Model of an ion on sidebands of two modes: lowest level of a sector

A doublet (σz = ±1, σ₊ = σ₋† = |↑⟩⟨↓|) couples to untruncated oscillators a and b. In units of a's quantum,
H = a†a + 2b†b + 0.25σz + 0.25(a²σ₊ + a†²σ₋) + 0.2(b†σ₊ + bσ₋).
Enclose the lowest energy E among the states that H connects to |0,1,↓⟩ (no quanta in a, one in b).

Bounds and percentage ranges are rounded outwards (lower ends down, upper ends up). Gaps, misses and percentage errors come from the printed numbers.

a²σ₊ annihilates |0,1,↓⟩, and b†σ₊ and a†²σ₋ alternately generate |0,1,↓⟩, |0,2,↑⟩, |2,2,↓⟩, |2,3,↑⟩, |4,3,↓⟩, …. In this chain d(n) = ⟨n|H|n⟩ and β(n) = ⟨n−1|H|n⟩², counting sites from 0.
|2j,j+1,↓⟩: d(2j) = 2j + 2(j+1) − 0.25 = 4j + 1.75, β(2j) = 0.0625(2j)(2j−1).
|2j,j+2,↑⟩: d(2j+1) = 2j + 2(j+2) + 0.25 = 4j + 4.25, β(2j+1) = 0.04(j+2).
Thus d = 1.75, 4.25, 5.75, 8.25, 9.75, 12.25, 13.75, 16.25, … and β = 0, 0.08, 0.125, 0.12, 0.75, 0.16, 1.875, 0.2, ….

For any weight q > 0, a link can lower the energy by at most qψ(n)² + (β/q)ψ(n−1)², by a completed square. So H ≥ diag R, with R(n) = d(n) − q(n) − β(n+1)/q(n+1) and q(0) = 0. The weights q(2j) = 2(2j) and q(2j+1) = 1.25(j+2) give
R(2j) = 4j + 1.75 − 2(2j) − 0.032 = 1.718,
R(2j+1) = 4j + 4.25 − 1.25(j+2) − 0.03125(2j+1) = 2.6875j + 1.71875.
So R = 1.718, 1.71875, 1.718, 4.40625, 1.718, … and E ≥ R(0) = 1.718.

Now keep sites 0 to 3 exact. For the tail, q(2j) = 1.25(2j) and q(2j+1) = 1.25(j+2) give
R(2j) = 4j + 1.75 − 1.25(2j) − 0.032 = 1.5j + 1.718,
R(2j+1) = 4j + 4.25 − 1.25(j+2) − 0.05(2j+1) = 2.65j + 1.7.
Beyond site 3, R(n) ≥ R(4) = 4.718 ≥ x = 1.7179, so there the pivots of H − x, eliminated inwards by p(n) = d(n) − x − β(n+1)/p(n+1), are at least q(n). From q(4) = 5, rounding down:
p(3): 6.5321 − 0.75/5 → 6.3821
p(2): 4.0321 − 0.12/6.3821 → 4.0132
p(1): 2.5321 − 0.125/4.0132 → 2.5009
p(0): 0.0321 − 0.08/2.5009 → 0.0001
All are positive, so E ≥ 1.7179. The state ψ = (100, −11, 1) has Σψ² = 10122 and Σdψ² = 17500 + 514.25 + 5.75 = 18020, and the links subtract 2(1100√0.08 + 11√0.125) ≥ 630, so ⟨H⟩ ≤ (18020 − 630)/10122 ≤ 1.7181.

The coupling lowers the level by S = d(0) − E ≈ 0.0320. Each row is a separate certificate, whose pivots keep more digits than the worked ones.
last site kept | lower (pivots) | upper (chain cut there) | gap/S | time
1 | 1.71777 | 1.71840 | 0.020 | 4 ms
2 | 1.7180094 | 1.7180127 | 1.0e-4 | 4 ms
3 | 1.718010772 | 1.718010816 | 1.4e-6 | 10 ms

The bound 1.718 misses by 0.034% of S, of which 94.4% is ⟨R⟩ − R(0) and 5.6% the dropped squares. Uncertified, ⟨a†a⟩ ≈ 1.97e-4, ⟨b†b⟩ ≈ 1.01 and ⟨σz⟩ ≈ −0.975.

Second-order perturbation theory about site 0 gives 1.75 − 0.08/2.5 ≈ 1.7180000, which is too low by 0.034% of S. Fourth order adds (0.08/2.5²)(0.08/2.5 − 0.125/4) ≈ 0.0000096, and the sum, 1.7180096, is too low by 0.0036% to 0.0038% of S.

With the couplings scaled by λ, new round weights, and the miss and S taken from each row's upper bound:
λ | bound from the least R | E | its miss/S
0.25 | 1.747500 | [1.748000, 1.748001] | 25%
0.5 | 1.74000 | [1.74200, 1.74201] | 25%
1.5 | 1.67500 | [1.67806, 1.67807] | 4.3%
2 | 1.622000 | [1.622222, 1.622223] | 0.17%
3 | 1.4500 | [1.4634, 1.4635] | 4.7%